Hydrogen in a lens-shaped cavity

Hard paraboloids keep an electron to r + z < 1 and r − z < 6, with H = −½∇² − 1/r, in atomic units. Enclose E, the lowest level with L_z = 2, in the 3D continuum.

Bounds are rounded outwards (lower ones down, upper ones up), as are the least and greatest ratios before they are added. Gaps come from the printed numbers.

The cavity runs from z = −3 to 0.5, so the free atom gives E ≥ −1/18. The ball of radius 0.5 about the nucleus fits inside, so a local-energy bound in it gives E ≤ 63.17. The ball of radius 3.5 contains the cavity, so a local-energy bound in it gives E ≥ 0.88088.

With ξ = r + z, η = r − z and ψ = (x + iy)² f(ξ)g(η), r(H − ε)ψ/ψ = α(ξ) + β(η) − 1, where
  αf = −ξf″ − 3f′ − ½εξf,
  βg = −ηg″ − 3g′ − ½εηg.
For positive f and g that vanish at the wall, min α + min β ≥ 1 proves E ≥ ε, and max α + max β ≤ 1 proves E ≤ ε, since (H − ε)ψ/ψ then has one sign (Barta). Put ξ = t in f and η = 6t in g, with derivatives in t from now on. When a quotient's numerator and denominator are expanded in t^j(1 − t)^(n − j), it is a weighted mean of the ratios of their coefficients.

At ε = 3.3:
  αf = −t f″ − 3f′ − 1.65t f, and a finite α needs f″(1) = −3f′(1),
  f = (1 − t)(13 − 12t + 3t²) = 13 − 25t + 15t² − 3t³,
  α = (75 − 66.45t + 19.8t² − 4.95t³)/(13 − 12t + 3t²),
  with ratios 75/13 ≈ 5.769, 158.55/27 ≈ 5.872, 111.9/18 ≈ 6.217, 23.4/4 ≈ 5.850.
  6βg = −t g″ − 3g′ − 59.4t g, and a finite β needs g″(1) = −3g′(1),
  g = (1 − t)(1 + 9t + 23t² + 15t³ − 62t⁴ + 26t⁵) = 1 + 8t + 14t² − 8t³ − 77t⁴ + 88t⁵ − 26t⁶,
  β = (−24 − 195.4t − 550.6t² + 465.8t³ − 2139t⁴ + 3682.8t⁵ − 1544.4t⁶)/[6(1 + 9t + 23t² + 15t³ − 62t⁴ + 26t⁵)],
  with ratios −24/6 ≈ −4.000, −339.4/90 ≈ −3.771, −1887.6/498 ≈ −3.790, −4170.6/1302 ≈ −3.203, −6359.2/1356 ≈ −4.690, −2521.2/540 ≈ −4.669, −304.8/72 ≈ −4.233.
Since 5.76 − 4.69 > 1, E ≥ 3.3.

At ε = 4:
  αf = −t f″ − 3f′ − 2t f,
  f = (1 − t)(13 − 12t + 3t²) = 13 − 25t + 15t² − 3t³,
  α = (75 − 71t + 24t² − 6t³)/(13 − 12t + 3t²),
  with ratios 75/13 ≈ 5.7692, 154/27 ≈ 5.7037, 107/18 ≈ 5.9444, 22/4 ≈ 5.5000.
  6βg = −t g″ − 3g′ − 72t g,
  g = (1 − t)(1 + 12t + 46t² + 68t³ − 39t⁴ − 136t⁵ + 80t⁶) = 1 + 11t + 34t² + 22t³ − 107t⁴ − 97t⁵ + 216t⁶ − 80t⁷,
  β = (−33 − 377t − 1499t² − 1379t³ + 432t⁴ − 2232t⁵ + 9792t⁶ − 5760t⁷)/[6(1 + 12t + 46t² + 68t³ − 39t⁴ − 136t⁵ + 80t⁶)],
  with ratios −33/6 ≈ −5.5000, −608/114 ≈ −5.3333, −4454/834 ≈ −5.3405, −15684/3078 ≈ −5.0955, −28769/5808 ≈ −4.9533, −30548/4896 ≈ −6.2394, −8880/1632 ≈ −5.4412, −1056/192 ≈ −5.5000.
Since 5.945 − 4.953 < 1, E ≤ 4.

Polynomials fitted to flatten α and β do better, and are checked exactly. Numerical solutions guide the fits and each ε. The ranges are taken at ε ≈ E, and gaps are relative to the rise 3.69 above the free level. Degrees 2 and 3 gave no enclosure.
degree | range of α | range of β | lower | upper | relative gap | seconds
4 | 0.044 | 1.6 | 3.46 | 4.24 | 0.21 | 0.1
6 | 5.9e-5 | 0.26 | 3.57 | 3.71 | 0.038 | 0.2
8 | 5.9e-8 | 0.025 | 3.624 | 3.637 | 0.0035 | 0.1
11 | 8.9e-12 | 6.8e-5 | 3.630126 | 3.630160 | 9.2e-6 | 0.2
15 | 1.4e-14 | 3.4e-8 | 3.630143326 | 3.630143344 | 4.9e-9 | 0.2
α and β approach the separation constants 5.842 and −4.842 (uncertified).

Varying the limit on r + z:
limit on r + z | lower | upper
0.7 | 5.082653 | 5.082656
0.9 | 4.014521 | 4.014522
1 | 3.630143 | 3.630144
1.4 | 2.607495 | 2.607496